Casimir inequalities for the spin-(2, ½, ½) Heisenberg triangular tube

Each cell n ∈ ℤ has spins aₙ, bₙ and cₙ of lengths 2, ½ and ½ (ħ = 1), and

H = Σₙ [2 (aₙ·aₙ₊₁ + bₙ·bₙ₊₁ + cₙ·cₙ₊₁) + 3 (aₙ·bₙ + bₙ·cₙ + aₙ·cₙ)].

Bound the ground-state energy per cell, e, in exact rationals by adding angular momenta.

Bounds and percentage ranges are rounded outwards (lower ends down, upper ends up), but a fraction's decimal after ≈ is rounded to the nearest. The gap and percentages come from the printed bounds.

Averaged over n, let x = ⟨aₙ·aₙ₊₁⟩, y = ⟨bₙ·bₙ₊₁ + cₙ·cₙ₊₁⟩/2, z = ⟨aₙ·bₙ + aₙ·cₙ⟩/2 and u = ⟨bₙ·cₙ⟩, so that e = 2x + 4y + 6z + 3u. A block here is two groups of spins, with one coupling inside each and one between them. The pairs in a group of total length A add up to [A(A + 1) − Σs(s + 1)]/2, and groups of lengths A ≥ B have a scalar product in [−B(A + 1), AB]. A block's lowest level, averaged over its images under the lattice's symmetries, is a linear inequality on the means, and a linear program combines these.

Single bonds give x ≥ −6, y ≥ −3/4, z ≥ −3/2 and u ≥ −3/4, so e ≥ −12 − 3 − 9 − 9/4 = −105/4 = −26.25.

Blocks of three spins:
- a₂·(a₁ + a₃) ≥ −2×(4 + 1), so x ≥ −5 (the last optimum had −6).
- b₂·(b₁ + a₂) ≥ −½×(5/2 + 1), so y + z ≥ −7/4 (was −9/4).
- With b₁ + c₁ of length 0 or 1, a₁·(b₁ + c₁) + 3 b₁·c₁ is at least 0 − 9/4 = −9/4 or −3 + 3/4 = −9/4, so 2z + 3u ≥ −9/4 (was −21/4).
Then e = 2x + 4(y + z) + (2z + 3u) ≥ −10 − 7 − 9/4 = −77/4 = −19.25. An optimal point is x = −5, y = −1/2, z = −5/4, u = 1/12.

Blocks of four spins:
- a₂·(a₁ + b₂ + a₃) ≥ −2×(9/2 + 1), so 2x + z ≥ −11 (was −45/4).
- b₂·(b₁ + a₂ + b₃) ≥ −½×(3 + 1), so 2y + z ≥ −2 (was −9/4).
Then e = (2x + z) + 2(y + z) + (2y + z) + (2z + 3u) ≥ −11 − 7/2 − 2 − 9/4 = −75/4 = −18.75. An optimal point is x = −19/4, y = −1/4, z = −3/2, u = 1/4.

Blocks of five spins:
- a₂·(a₁ + b₂ + c₂ + a₃) ≥ −2×(5 + 1), so x + z ≥ −6 (was −25/4).
Then e = 2(x + z) + 2(2y + z) + (2z + 3u) ≥ −12 − 4 − 9/4 = −73/4 = −18.25. An optimal point is x = −5, y = −1/2, z = −1, u = −1/12. Such blocks of six gain nothing in x, y, z and u alone.

All two-group blocks of up to six among seven consecutive spins (ordered a₁, b₁, c₁, a₂, …), with 10 unknowns, stay at −73/4.

From above, take products of blocks in which two groups at full length are coupled to their least total spin. The projection theorem gives the moments, and a bond between blocks has their product. Periods of 1, 2 and 3 cells were searched.
- Single spins, repeated every two cells: point a₁, b₂, c₂ up and b₁, c₁, a₂ down. Then x = −4, y = −1/4, z = −1 and u = 1/4, so e ≤ −57/4 = −14.25.
- Pairs: nothing lower was found.
- Up to four spins, repeated every two cells: couple c₁ + a₂ (spin 5/2) with c₂ to total spin 2, pointing down, so that ⟨c₁·c₂⟩ = −7/20, ⟨a₂·c₂⟩ = −7/5, ⟨cᶻ₁⟩ = −7/15, ⟨aᶻ₂⟩ = −28/15 and ⟨cᶻ₂⟩ = 1/3; likewise b₂ + a₃ with b₃, pointing up. Then x = −784/225, y = (−2×7/45 − 2×7/20)/4 = −91/360, z = (−2×7/5 − 2×196/225)/4 = −511/450 and u = 7/45, so e ≤ −2149/150 ≈ −14.3267.

Numerically, weighted clusters of 9 spins certify e ≥ −17.544 (0.4 s for the best cluster tried), and a matrix-product state of bond dimension 32 certifies e ≤ −16.960 (4 s). The gap between the rational bounds −73/4 and −2149/150 is 3.923, about 23% of |e| ≈ 16.960. By the numerical bounds, the rational lower bound's own error is 17 to 33% of that gap.

The matrix-product state has x = −4.349, y = −0.296, z = −1.297 and u = 0.235 (uncertified). Its excess over −73/4, which includes its own error, is the sum of each inequality's slack times its multiplier:

inequality | slack | multiplier | product
x + z ≥ −6 | 0.354 | 2 | 0.708
2y + z ≥ −2 | 0.111 | 2 | 0.222
2z + 3u ≥ −9/4 | 0.361 | 1 | 0.361

These products, from the rounded means, add up to 1.291.

With coupling J on the z and u bonds, e = 2x + 4y + 2Jz + Ju. Other blocks then matter too:
- b₂·(b₁ + b₃) ≥ −½×(1 + 1), so y ≥ −1/2.

J | optimal x, y, z, u | e ≥
0 to 3 | −5, −1/2, −1, −1/12 | −12 − (25/12)J
3 to 8 | −9/2, −1/4, −3/2, 1/4 | −10 − (11/4)J